A renormalized lower bound for the ANNNI chain

Each site n ∈ ℤ has a spin ½, with Pauli matrices Xₙ, Yₙ, Zₙ, and

H = Σₙ [−XₙXₙ₊₁ + XₙXₙ₊₂ − 1.5 Zₙ].

Bound the ground-state energy per site, e, by consistent marginals that a matrix-product tensor compresses.

Bounds are rounded outwards (lower ones down, upper ones up). Gaps come from the printed numbers.

Take the matrix-product state with A(↑) = [[9, 0], [0, −4]] and A(↓) = [[0, 3], [3, 0]]. On the entries 11, 12, 22 of a symmetric M, its transfer map M → ΣAMAᵀ is [[81, 0, 9], [0, −27, 0], [9, 0, 16]], with leading eigenvalue (97 + √4549)/2 ≈ 82.22. Contracting with the fixed point [[0.880, 0], [0, 0.120]] (shown rounded) on both sides gives ⟨XₙXₙ₊₁⟩ = 0.186941, ⟨XₙXₙ₊₂⟩ = −0.061387 and ⟨Zₙ⟩ = 0.941576, so e ≤ −1.6606. Bond dimension χ = 32 gives e ≤ −1.74358. The best product state found has −1.58471, which puts the correlation energy at about 0.15887. Gaps to −1.74358, in brackets below, are fractions of that.

Minimizing the energy over density matrices of a window whose left and right marginals agree gives e ≥ −1.88601 on 3 sites (90%), −1.826 on 4 (52%), −1.795 on 5 (32%), −1.766 on 6 (14%), −1.766 on 7 (14%) and −1.7520 on 8 (5.3%), the last in 17 s.

Beyond six sites, keep only ω = (1⊗W⊗1)ρ(1⊗W⊗1)ᵀ, of side 4χ², where W sends the inner spins to the product of their matrices: ↑↑ → [[81, 0], [0, 16]], ↑↓ → [[0, 27], [−12, 0]], ↓↑ → [[0, −12], [27, 0]], ↓↓ → [[9, 0], [0, 9]], and so on. If R and L multiply in one more spin's matrix on the right and on the left, the next length's ω′ ⪰ 0 has tr_right ω′ = (1⊗R)ω(1⊗R)ᵀ and tr_left ω′ = (L⊗1)ω(L⊗1)ᵀ. The state is also averaged over the rotation by π about z, which the six-site ρ must respect. The true state meets all these conditions whatever the tensor, so each entry below is a lower bound on e. A column ends when it stalls, closes the gap or reaches a preset length.

sites | side of ρ | the tensor above | a χ = 3 tensor with energy −1.7366 | a χ = 4 tensor with energy −1.74329
8 | 256 | −1.765 (13%), 0.2 s | −1.75231 (5.5%), 0.6 s | −1.7521 (5.4%), 4 s
12 | 4096 | −1.764 (13%), 0.4 s | −1.7464 (1.8%), 1 s | −1.7463 (1.7%), 14 s
16 | 65536 | −1.764 (13%), 0.5 s | −1.74455 (0.61%), 2 s | −1.74437 (0.50%), 22 s
24 | 2²⁴ | not run | −1.74405 (0.30%), 4 s | −1.74381 (0.14%), 48 s
32 | 2³² | not run | −1.74403 (0.28%), 7 s | not run

Compression leaves a gap of 0.00023 at best in this table, 37 times smaller than the 0.00842 of eight full sites. A random χ = 2 tensor gives −1.764 (13%) on 12 sites. Altogether −1.74381 ≤ e ≤ −1.74358. The lower bound comes from the table's entry for 24 sites and χ = 4, and the upper from the state with χ = 32, by separate certificates that are not printed.

uncertified mean | optimum on 24 sites, χ = 4 | a trial state of large χ
XₙXₙ₊₁ | 0.1454 | 0.1455
XₙXₙ₊₂ | −0.2962 | −0.2949
Zₙ | 0.8681 | 0.8688